Density-matrix bounds for NHS₂ as its N–S bonds stretch, (6e, 7o)

The model geometry is planar C2v, with these bond lengths in Å: each N–S 1.63; N–H 1.03. Angle: S1–N–S2 132°. From there N–S1 and N–S2 are set to r = 1.63, 2, 2.4, 2.8, 3.3 and 4.1 Å, the pieces moving rigidly. At each point H is the Coulomb Hamiltonian of 6 electrons in the 7 natural orbitals of a ¹A₁ CASSCF/cc-pVDZ solution, with 17 inner orbitals (7 a₁, 2 a₂, 2 b₁, 6 b₂) kept full. This finite model is defined by its integrals in double precision, and its lower bounds say nothing about the continuum.

Orbitals at 1.63 Å (C2v labels; main atomic weights; outer means beyond the valence shells):
1 (a₁): σ(N–S, N–H); N 2s 63%, S 3p 20%
2 (b₂): σ(N–S); N 2p 59%, S 3p 39%
3 (a₁): σ(N–H); N 2p 62%, H 1s 22%
4 (a₁): σ*(N–H); H 1s 43%, N 2p 31%, non-valence 10%
5 (b₂): σ*(N–S); S 3p 48%, N 2p 31%, non-valence 12%
6 (a₁): σ*(N–S, N–H); S 3p 41%, N 2s 29%, non-valence 12%
7 (b₁): partly outer

E(r) is H's lowest singlet eigenvalue, in millihartree (mEh) from −850.003 hartree. The correlation energy will mean its depth below the restricted Hartree–Fock solution of H that is reached from Φ, the closed-shell determinant of these orbitals with most weight in that state. How do the lower bounds hold up along this path, and do MP2 or coupled cluster fall below them?

Energy bounds are rounded outwards (lower ones down, upper ones up), and MP2, CCSD and CCSD(T) energies towards E. The bounds' gaps, and the percentages that follow, come from the printed numbers.

⟨H⟩ is linear in the one- and two-electron density matrices (the moments), so its minimum under conditions that every state obeys is a lower bound, here certified in interval arithmetic. The minimizing moments are called the optimum. With annihilators a, occupations n = a†a and their total N, ⟨B†B⟩ ≥ 0 for any linear combination B of monomials aa (D), a†a† (Q) or a†a (G). For aaa (T1) or a†aa (T2), the three-electron terms cancel in ⟨B†B + BB†⟩ ≥ 0. The moments are spin-invariant, and obey the sum rules ⟨X(N − 6)⟩ = ⟨XS_z⟩ = 0 for X = 1 or a†a.

Full CI gives the trial state Ψ (¹A₁), which is numerically exact, so the gaps below are the lower bounds' own slack.
r | natural occupations | weight of Φ | correlation energy | E ≤
1.63 Å | 1.99 1.98 1.98 0.02 0.02 0.02 0.00 | 0.97 | 71.7 | −71.936
2 Å | 1.98 1.96 1.95 0.04 0.04 0.02 0.01 | 0.95 | 91.6 | 35.145
2.4 Å | 1.98 1.96 1.95 0.03 0.03 0.03 0.01 | 0.95 | 92.3 | 153.715
2.8 Å | 1.98 1.97 1.95 0.05 0.02 0.02 0.01 | 0.95 | 90.0 | 193.437
3.3 Å | 1.98 1.97 1.95 0.05 0.02 0.02 0.01 | 0.95 | 87.6 | 215.417
4.1 Å | 1.98 1.97 1.95 0.06 0.02 0.02 0.01 | 0.95 | 85.9 | 228.350

Lower bounds, with each gap as a share of the correlation energy:
r | DQ | DQG | DQG+T1 | DQG+T1+T2
1.63 Å | −328 (357%) | −77.83 (8.2%) | −73.541 (2.2%) | −72.101 (0.23%)
2 Å | −287 (352%) | 24.48 (12%) | 31.87 (3.6%) | 34.753 (0.43%)
2.4 Å | −155 (334%) | 142.50 (12%) | 149.43 (4.6%) | 153.384 (0.36%)
2.8 Å | −99 (325%) | 183.39 (11%) | 189.37 (4.5%) | 193.156 (0.31%)
3.3 Å | −64 (319%) | 206.00 (11%) | 211.48 (4.5%) | 215.160 (0.29%)
4.1 Å | −41 (314%) | 219.13 (11%) | 224.39 (4.6%) | 228.098 (0.29%)
mean seconds | 0.04 | 0.08 | 0.2 | 0.7

Next is the DQG optimum, uncertified. An eigenvalue is the least value of a condition's mean square over B with coefficients of norm 1 (– if above −10⁻⁵).
r | DQG gap | largest difference from Ψ's occupations | T1 eigenvalue | T2 eigenvalue | gap closed by T1
1.63 Å | 5.894 | 0.0026 | −0.0041 | −0.0057 | 73%
2 Å | 10.665 | 0.0067 | −0.0085 | −0.012 | 69%
2.4 Å | 11.215 | 0.013 | −0.0064 | −0.013 | 62%
2.8 Å | 10.047 | 0.012 | −0.0055 | −0.012 | 60%
3.3 Å | 9.417 | 0.013 | −0.0047 | −0.010 | 58%
4.1 Å | 9.22 | 0.014 | −0.0041 | −0.0094 | 57%

At 1.63 Å, Ψ has the leading weights |2220000⟩ 0.970, |1211010⟩ 0.0051, |2202000⟩ 0.0050 (digits are occupations of that point's natural orbitals, in order). The DQG optimum violates T2, for example on orbitals 1 [σ(N–S, N–H)], 4 [σ*(N–H)] and 6 [σ*(N–S, N–H)]. Take B₁ = a†₄↓a₆↑a₄↑ and B₂ = a†₁↓a₆↑a₁↑ (braces are anticommutators).
rounded mean of | Ψ | DQG
{B₁†, B₁} = n₄↑(1−n₄↓)n₆↑ + (1−n₄↑)n₄↓(1−n₆↑) = n₄↓ − n₄↑n₄↓ + n₄↑n₆↑ − n₄↓n₆↑ | 0.0031 | 0.0016
{B₂†, B₂} = n₁↑(1−n₁↓)n₆↑ + (1−n₁↑)n₁↓(1−n₆↑) | 0.0023 | 0.0000
{B₁†, B₂} = [n₆↑ + (1−n₆↑)]a†₁↓a†₄↑a₄↓a₁↑ = a†₁↓a†₄↑a₄↓a₁↑ | 0.0008 | 0.0017
In the last column B₂ has a mean square of about zero, which by Cauchy–Schwarz leaves no room for such a cross term. For B = B₁ − B₂, ⟨B†B + BB†⟩ = 0.0016 + 0.0000 − 2×0.0017 = −0.0018, against 0.0038 in Ψ. Alone, this 2×2 block gives E ≥ −77.79, closing 0.7% of the gap.

That optimum also violates T1, for example on orbitals 1 [σ(N–S, N–H)], 3 [σ(N–H)] and 4 [σ*(N–H)]. Take B₁ = a₄↓a₃↑a₁↑ and B₂ = a₄↑a₃↑a₁↓.
rounded mean of | Ψ | DQG
{B₁†, B₁} = n₁↑n₃↑n₄↓ + (1−n₁↑)(1−n₃↑)(1−n₄↓) = 1 − n₁↑ − n₃↑ − n₄↓ + n₁↑n₃↑ + n₁↑n₄↓ + n₃↑n₄↓ | 0.0030 | 0.0008
{B₂†, B₂} = n₁↓n₃↑n₄↑ + (1−n₁↓)(1−n₃↑)(1−n₄↑) | 0.0019 | 0.0001
{B₁†, B₂} = [n₃↑ + (1−n₃↑)]a†₁↑a†₄↓a₄↑a₁↓ = a†₁↑a†₄↓a₄↑a₁↓ | 0.0008 | 0.0017
In the last column the cross term's size exceeds the Cauchy–Schwarz limit √(0.0008×0.0001) = 0.0003. For B = B₁ − B₂, ⟨B†B + BB†⟩ = 0.0008 + 0.0001 − 2×0.0017 = −0.0025, against 0.0033 in Ψ. Alone, this 2×2 block gives E ≥ −77.80, closing 0.5% of the gap.

At 2.4 Å, where the DQG gap is largest in mEh, Ψ has the leading weights |2220000⟩ 0.949, |2202000⟩ 0.013, |2020200⟩ 0.0085. The DQG optimum violates T2, for example on orbitals 1 [σ(N–H)], 2 [σ(N–S)] and 3 [on N]. Take B₁ = a†₁↓a₃↑a₂↑ and B₂ = a†₁↓a₂↑a₁↑.
rounded mean of | Ψ | DQG
{B₁†, B₁} = (1−n₁↓)n₂↑n₃↑ + n₁↓(1−n₂↑)(1−n₃↑) = n₁↓ − n₁↓n₂↑ − n₁↓n₃↑ + n₂↑n₃↑ | 0.0078 | 0.0060
{B₂†, B₂} = n₁↑(1−n₁↓)n₂↑ + (1−n₁↑)n₁↓(1−n₂↑) | 0.0032 | 0.0000
{B₁†, B₂} = −[(1−n₁↓)n₂↑ − n₁↓(1−n₂↑)]a†₃↑a₁↑ = (n₁↓ − n₂↑)a†₃↑a₁↑ | −0.0011 | −0.0046
In the last column B₂ has a mean square of about zero, which by Cauchy–Schwarz leaves no room for such a cross term. For B = B₁ + B₂, ⟨B†B + BB†⟩ = 0.0060 + 0.0000 − 2×0.0046 = −0.0032, against 0.0088 in Ψ. Alone, this 2×2 block gives E ≥ 142.64, closing 1.2% of the gap.

That optimum also violates T1, for example on orbitals 1 [σ(N–H)], 2 [σ(N–S)], 3 [on N] and 6 [σ*(N–H)]. Take B₁ = a₆↑a₃↑a₂↑ and B₂ = a₆↑a₂↑a₁↑.
rounded mean of | Ψ | DQG
{B₁†, B₁} = n₂↑n₃↑n₆↑ + (1−n₂↑)(1−n₃↑)(1−n₆↑) = 1 − n₂↑ − n₃↑ − n₆↑ + n₂↑n₃↑ + n₂↑n₆↑ + n₃↑n₆↑ | 0.0064 | 0.0081
{B₂†, B₂} = n₁↑n₂↑n₆↑ + (1−n₁↑)(1−n₂↑)(1−n₆↑) | 0.0051 | 0.0063
{B₁†, B₂} = −[n₂↑n₆↑ − (1−n₂↑)(1−n₆↑)]a†₃↑a₁↑ = (1 − n₂↑ − n₆↑)a†₃↑a₁↑ | −0.0049 | −0.0091
In the last column the cross term's size exceeds the Cauchy–Schwarz limit √(0.0081×0.0063) = 0.0071. For B = B₁ + B₂, ⟨B†B + BB†⟩ = 0.0081 + 0.0063 − 2×0.0091 = −0.0038, against 0.0017 in Ψ. Alone, this 2×2 block gives E ≥ 142.62, closing 1.1% of the gap.

At 4.1 Å, Ψ has the leading weights |2220000⟩ 0.947, |2202000⟩ 0.018, |2022000⟩ 0.0082. The DQG optimum violates T1, for example on orbitals 1 [σ(N–H)], 3 [on N], 4 [N 2pπ] and 7 [outer N s]. Take B₁ = a₇↑a₄↓a₁↑ and B₂ = a₇↑a₄↓a₃↑.
rounded mean of | Ψ | DQG
{B₁†, B₁} = n₁↑n₄↓n₇↑ + (1−n₁↑)(1−n₄↓)(1−n₇↑) = 1 − n₁↑ − n₄↓ − n₇↑ + n₁↑n₄↓ + n₁↑n₇↑ + n₄↓n₇↑ | 0.0078 | 0.0065
{B₂†, B₂} = n₃↑n₄↓n₇↑ + (1−n₃↑)(1−n₄↓)(1−n₇↑) | 0.0042 | 0.0013
{B₁†, B₂} = [n₄↓n₇↑ − (1−n₄↓)(1−n₇↑)]a†₁↑a₃↑ = −(1 − n₄↓ − n₇↑)a†₁↑a₃↑ | −0.0047 | −0.0065
In the last column the cross term's size exceeds the Cauchy–Schwarz limit √(0.0065×0.0013) = 0.0029. For B = B₁ + B₂, ⟨B†B + BB†⟩ = 0.0065 + 0.0013 − 2×0.0065 = −0.0052, against 0.0026 in Ψ. Alone, this 2×2 block, the better of two tried, gives E ≥ 219.65, closing 5.6% of the gap.

MP2, CCSD (iterated from the CISD amplitudes) and CCSD(T) are floating-point values for the same H, on the restricted Hartree–Fock solution that Φ relaxes to.
r | HOMO–LUMO gap (hartree) | MP2 | CCSD | CCSD(T)
1.63 Å | 1.25 | −60.1 | −71.68 | −71.767
2 Å | 0.82 | 50.6 | 35.81 | 35.56
2.4 Å | 0.64 | 171.3 | 154.41 | 154.08
2.8 Å | 0.62 | 213.0 | 194.09 | 193.77
3.3 Å | 0.61 | 235.6 | 216.00 | 215.72
4.1 Å | 0.60 | 248.9 | 228.89 | 228.64
All the values shown lie above the upper bounds, and so above E.

One point's lower bound and another's upper bound enclose E(4.1 Å) − E(1.63 Å), which the trial energies put at 300.286.
conditions | at least | at most | width over that
DQG | 219.13 − (−71.936) = 291.066 | 228.350 − (−77.83) = 306.18 | 5.0%
DQG+T1 | 224.39 − (−71.936) = 296.326 | 228.350 − (−73.541) = 301.891 | 1.9%
DQG+T1+T2 | 228.098 − (−71.936) = 300.034 | 228.350 − (−72.101) = 300.451 | 0.14%
DQG proves that 1.63 Å is the lowest of these points in this orbital space, whereas DQ cannot rule out 2 Å, 2.4 Å or 2.8 Å.